At which order in the interaction does each density-matrix bound fail? Disilane (H₃SiSiH₃) with Si1–H1 at 2.2 Å, (8e, 8o)

The model geometry is D3d, with these bond lengths in Å: Si1–Si2 2.35; Si1–H1, Si1–H2, Si1–H3, Si2–H4, Si2–H5, Si2–H6 1.49. Angle: H1–Si1–Si2 110°. Dihedrals: H1–Si1–Si2–H4 −60°, H2–Si1–Si2–H4 180°. From there Si1–H1 is set to 2.2 Å, the pieces moving rigidly. H is the Coulomb Hamiltonian of 8 electrons in the 8 active orbitals of a ¹A′ CASSCF/def2-SVP solution, with 13 inner orbitals (10 a′, 3 a″) kept full. The orbitals listed are the canonical Hartree–Fock orbitals of this H. This finite model is defined by its integrals in double precision, and its lower bounds say nothing about the continuum.

Orbitals (Cs labels; main atomic weights):
1 (a′): σ(Si–Si, Si–H); Si1 3s 54%, H2/H3 1s 33%
2 (a″): σ(Si1–H2, Si1–H3); H2/H3 1s 57%, Si1 3p 41%
3 (a′): σ(Si1–Si2); Si1 3p 43%, Si2 3p 25%
4 (a′): σ(Si1–H1); H1 1s 52%, Si1 3p 40%
5 (a′): σ*(Si1–H1); H1 1s 43%, Si1 3p 34%
6 (a′): σ*(Si1–Si2); Si1 3p 27%, Si2 3p 23%, Si1 3s 17%
7 (a′): σ*(Si1–H2, Si1–H3); Si1 3p 41%, H2/H3 1s 38%
8 (a″): σ*(Si1–H2, Si1–H3); Si1 3p 52%, H2/H3 1s 42%

The determinant Φ with occupations |22220000⟩ lies at −581.0800 hartree. E is H's lowest singlet eigenvalue, in millihartree (mEh) from there, and −E will be called the correlation energy. Now let F be Φ's Fock operator and H(λ) = F + λ(H − F), with integrals again in double precision. E(λ) is its lowest singlet eigenvalue minus ⟨Φ|H(λ)|Φ⟩. How do the lower bounds on E(λ)/λ² depend on λ?

Energy bounds are rounded outwards (lower ones down, upper ones up). The gaps and percentages that follow come from the printed numbers.

⟨H⟩ is linear in the one- and two-electron density matrices (the moments), so its minimum under conditions that every state obeys is a lower bound, here certified in interval arithmetic. The minimizing moments are called the optimum. With annihilators a, occupations n = a†a and their total N, ⟨B†B⟩ ≥ 0 for any linear combination B of monomials aa (D), a†a† (Q) or a†a (G). For aaa (T1) or a†aa (T2), the three-electron terms cancel in ⟨B†B + BB†⟩ ≥ 0. The moments are spin-invariant, and obey the sum rules ⟨X(N − 8)⟩ = ⟨XS_z⟩ = 0 for X = 1 or a†a.

The orbital energies are −708, −498, −448, −380, 163, 414, 527, 546 mEh. As λ → 0, E/λ² tends to the MP2 energy. In it, moving electrons i,j → a,b gives −c(x² + y² − xy)/Δ, with the repulsion integrals x = (i,a|j,b) and y = (i,b|j,a), the rise Δ in orbital energies, and c = 1, 2 or 4 orderings of the indices. The largest terms are:
4,4 → 5,5: (4,5|4,5) = 122, so −122²/1086 = −13.7
2,3 → 7,8: (2,7|3,8) = −38 and (2,8|3,7) = −40, so −4×(38² + 40² − 38×40)/2019 = −3.0
2,2 → 8,8: (2,8|2,8) = 78, so −78²/2088 = −2.9
1,2 → 7,8: (1,7|2,8) = −37 and (1,8|2,7) = −34, so −4×(37² + 34² − 37×34)/2279 = −2.2
2,2 → 7,7: (2,7|2,7) = 63, so −63²/2050 = −1.9
3,3 → 6,6: (3,6|3,6) = 57, so −57²/1724 = −1.9
1,2 → 6,8: (1,6|2,8) = −30 and (1,8|2,6) = −20, so −4×(30² + 20² − 30×20)/2166 = −1.3
From unrounded integrals, all terms add up to −44.31 (uncertified).

Bounds on E/λ², from above by the numerically exact full-CI state Ψ, with each gap as a share of that correlation energy. Pauli caps each spin orbital at one electron, and – was not solved.
λ | weight of Φ | upper | D+Pauli | DQ | DG | DQG | DQG+T1 | DQG+T1+T2
1/32 | 0.99997 | −44.846 | −36482 (81250%) | −145.5 (224%) | −52.38 (17%) | −50.58 (13%) | −45.996 (2.6%) | –
1/16 | 0.99988 | −45.397 | −18428 (40493%) | −145.5 (221%) | −53.02 (17%) | −51.20 (13%) | −46.546 (2.5%) | –
1/8 | 0.9995 | −46.5429 | −9400 (20096%) | −145.6 (213%) | −54.38 (17%) | −52.50 (13%) | −47.691 (2.5%) | −46.5434 (0.0011%)
1/4 | 0.9978 | −49.0274 | −4880 (9854%) | −146.0 (198%) | −57.31 (17%) | −55.31 (13%) | −50.178 (2.3%) | −49.0291 (0.0035%)
1/2 | 0.9886 | −54.9332 | −2621 (4671%) | −147.5 (169%) | −64.34 (17%) | −62.01 (13%) | −56.146 (2.2%) | −54.9429 (0.018%)
1 | 0.920 | −72.4479 | −1544 (2031%) | −157.8 (118%) | −85.39 (18%) | −82.02 (13%) | −74.285 (2.5%) | −72.5319 (0.12%)
2 | 0.223 | −154.789 | −1096 (608%) | −647 (318%) | −182.2 (18%) | −174.03 (12%) | −160.60 (3.8%) | −156.269 (0.96%)
−1/2 | 0.9950 | −37.2548 | −4530 (12060%) | −157.1 (322%) | −43.50 (17%) | −42.03 (13%) | −38.440 (3.2%) | −37.2586 (0.010%)
−1 | 0.985 | −32.2306 | −2633 (8069%) | −385 (1095%) | −37.67 (17%) | −36.41 (13%) | −33.478 (3.9%) | −32.2441 (0.042%)
seconds at λ = 1 | – | – | 0.1 | 0.1 | 0.2 | 0.2 | 0.5 | 4.5

If a gap in E goes as λᵖ, then doubling λ multiplies the gap in E/λ² by 2ᵖ⁻².
conditions | λ | p
D+Pauli | 1/32 to 1/16 | 2 + log₂(18382.603/36437.154) = 1.0
DQ | 1/32 to 1/16 | 2 + log₂(100.103/100.654) = 2.0
DG | 1/32 to 1/16 | 2 + log₂(7.623/7.534) = 2.0
DQG | 1/32 to 1/16 | 2 + log₂(5.803/5.734) = 2.0
DQG+T1 | 1/32 to 1/16 | 2 + log₂(1.149/1.150) = 2.0
DQG+T1+T2 | 1/4 to 1/2 | 2 + log₂(0.0097/0.0017) = 4.5
To judge by these couplings: D+Pauli fails already at first order; DQ, DG, DQG and DQG+T1 get the second-order (MP2) term wrong; DQG+T1+T2 has an error that falls much faster than λ².

An eigenvalue is the least value of a condition's mean square over B with coefficients of norm 1. These are uncertified, like the moments below (– if above −10⁻⁵).
λ | 1/8 | 1/4 | 1/2 | 1 | 2 | −1/2 | −1
G at the DQ optimum | −0.012 | −0.048 | −0.18 | −0.66 | −3.0 | −0.13 | −3.0
T1 at the DQG optimum | −0.00006 | −0.00026 | −0.0013 | −0.0080 | −0.095 | −0.00064 | −0.0020
T2 at the DQG optimum | −0.00010 | −0.00043 | −0.0021 | −0.013 | −0.13 | −0.0010 | −0.0030

At λ = 1/4, the DQ optimum violates G, for example on orbitals 7, 8 [σ*(Si1–H2, Si1–H3)]. Take B₁ = a†₇↑a₈↓ and B₂ = a†₈↑a₇↓.
rounded mean of | Ψ | DQ
B₁†B₁ = (1−n₇↑)n₈↓ = n₈↓ − n₇↑n₈↓ | 0.0002 | −0.0002
B₂†B₂ = n₇↓(1−n₈↑) = n₇↓ − n₇↓n₈↑ | 0.0002 | −0.0002
B₁†B₂ = a†₈↓a₇↑a†₈↑a₇↓ = −a†₈↑a†₈↓a₇↓a₇↑ | −0.0001 | −0.0015
The last column's −0.0002 for B₁ is already impossible, and the cross term makes it worse. For B = B₁ + B₂, ⟨B†B⟩ = −0.0002 − 0.0002 − 2×0.0015 = −0.0034, against 0.0002 in Ψ.

At λ = 1/4, the DQG optimum violates T1, for example on orbitals 1 [σ(Si–Si, Si–H)], 5 [σ*(Si1–H1)], 6 [σ*(Si1–Si2)] and 8 [σ*(Si1–H2, Si1–H3)]. Take B₁ = a₈↑a₅↑a₁↓ and B₂ = a₈↑a₆↑a₁↓ (braces are anticommutators).
rounded mean of | Ψ | DQG
{B₁†, B₁} = n₁↓n₅↑n₈↑ + (1−n₁↓)(1−n₅↑)(1−n₈↑) = 1 − n₁↓ − n₅↑ − n₈↑ + n₁↓n₅↑ + n₁↓n₈↑ + n₅↑n₈↑ | 0.000151 | 0.000054
{B₂†, B₂} = n₁↓n₆↑n₈↑ + (1−n₁↓)(1−n₆↑)(1−n₈↑) | 0.000152 | 0.000024
{B₁†, B₂} = [n₁↓n₈↑ − (1−n₁↓)(1−n₈↑)]a†₅↑a₆↑ = −(1 − n₁↓ − n₈↑)a†₅↑a₆↑ | −0.000008 | 0.000078
In the last column the cross term's size exceeds the Cauchy–Schwarz limit √(0.000054×0.000024) = 0.000036. For B = B₁ − B₂, ⟨B†B + BB†⟩ = 0.000054 + 0.000024 − 2×0.000078 = −0.000078, against 0.000319 in Ψ.

At λ = 1/4, the DQG optimum violates T2, for example on orbitals 1 [σ(Si–Si, Si–H)], 4 [σ(Si1–H1)] and 8 [σ*(Si1–H2, Si1–H3)]. Take B₁ = a†₁↓a₈↓a₄↑ and B₂ = a†₄↓a₈↓a₁↑.
rounded mean of | Ψ | DQG
{B₁†, B₁} = (1−n₁↓)n₄↑n₈↓ + n₁↓(1−n₄↑)(1−n₈↓) = n₁↓ − n₁↓n₄↑ − n₁↓n₈↓ + n₄↑n₈↓ | 0.00122 | 0.00116
{B₂†, B₂} = n₁↑(1−n₄↓)n₈↓ + (1−n₁↑)n₄↓(1−n₈↓) | 0.00018 | 0.00000
{B₁†, B₂} = −[n₈↓ + (1−n₈↓)]a†₄↑a†₄↓a₁↓a₁↑ = −a†₄↑a†₄↓a₁↓a₁↑ | −0.00016 | −0.00026
In the last column B₂ has a mean square of about zero, which by Cauchy–Schwarz leaves no room for such a cross term. For B = B₁ + 3B₂, ⟨B†B + BB†⟩ = 0.00116 + 9×0.00000 − 6×0.00026 = −0.00040, against 0.00188 in Ψ.

At λ = 2, the DQ optimum violates G, for example on orbitals 2 [σ(Si1–H2, Si1–H3)] and 8 [σ*(Si1–H2, Si1–H3)]. For B = a†₂↑a₈↑, B†B = (1−n₂↑)n₈↑ = n₈↑ − n₂↑n₈↑ has the mean 0.114 in Ψ, but −1.000 in that optimum.

At λ = −1, the DG optimum violates Q, for example on orbitals 2 [σ(Si1–H2, Si1–H3)], 3 [σ(Si1–Si2)] and 8 [σ*(Si1–H2, Si1–H3)]. Take B₁ = a†₈↑a†₈↓, B₂ = a†₂↑a†₂↓ and B₃ = a†₃↑a†₃↓.
rounded mean of | Ψ | DG
B₁†B₁ = (1−n₈↑)(1−n₈↓) = 1 − n₈↑ − n₈↓ + n₈↑n₈↓ | 0.9965 | 0.9964
B₂†B₂ = (1−n₂↑)(1−n₂↓) = 1 − n₂↑ − n₂↓ + n₂↑n₂↓ | 0.0018 | 0.0016
B₃†B₃ = (1−n₃↑)(1−n₃↓) = 1 − n₃↑ − n₃↓ + n₃↑n₃↓ | 0.0015 | 0.0012
B₁†B₂ = a₈↓a₈↑a†₂↑a†₂↓ = a†₂↑a†₂↓a₈↓a₈↑ | 0.0288 | 0.0330
B₁†B₃ = a₈↓a₈↑a†₃↑a†₃↓ = a†₃↑a†₃↓a₈↓a₈↑ | 0.0133 | 0.0214
B₂†B₃ = a₂↓a₂↑a†₃↑a†₃↓ = a†₃↑a†₃↓a₂↓a₂↑ | 0.0010 | −0.0010
For B = B₁ − 13B₂ − 12B₃, the last column gives ⟨B†B⟩ = 0.9964 + 169×0.0016 + 144×0.0012 − 26×0.0330 − 24×0.0214 − 312×0.0010 = −0.2440, against 0.7607 in Ψ.

The DQ gap is 6.6 times the DG gap with repulsion (λ = 1), and 65 times it with attraction (λ = −1).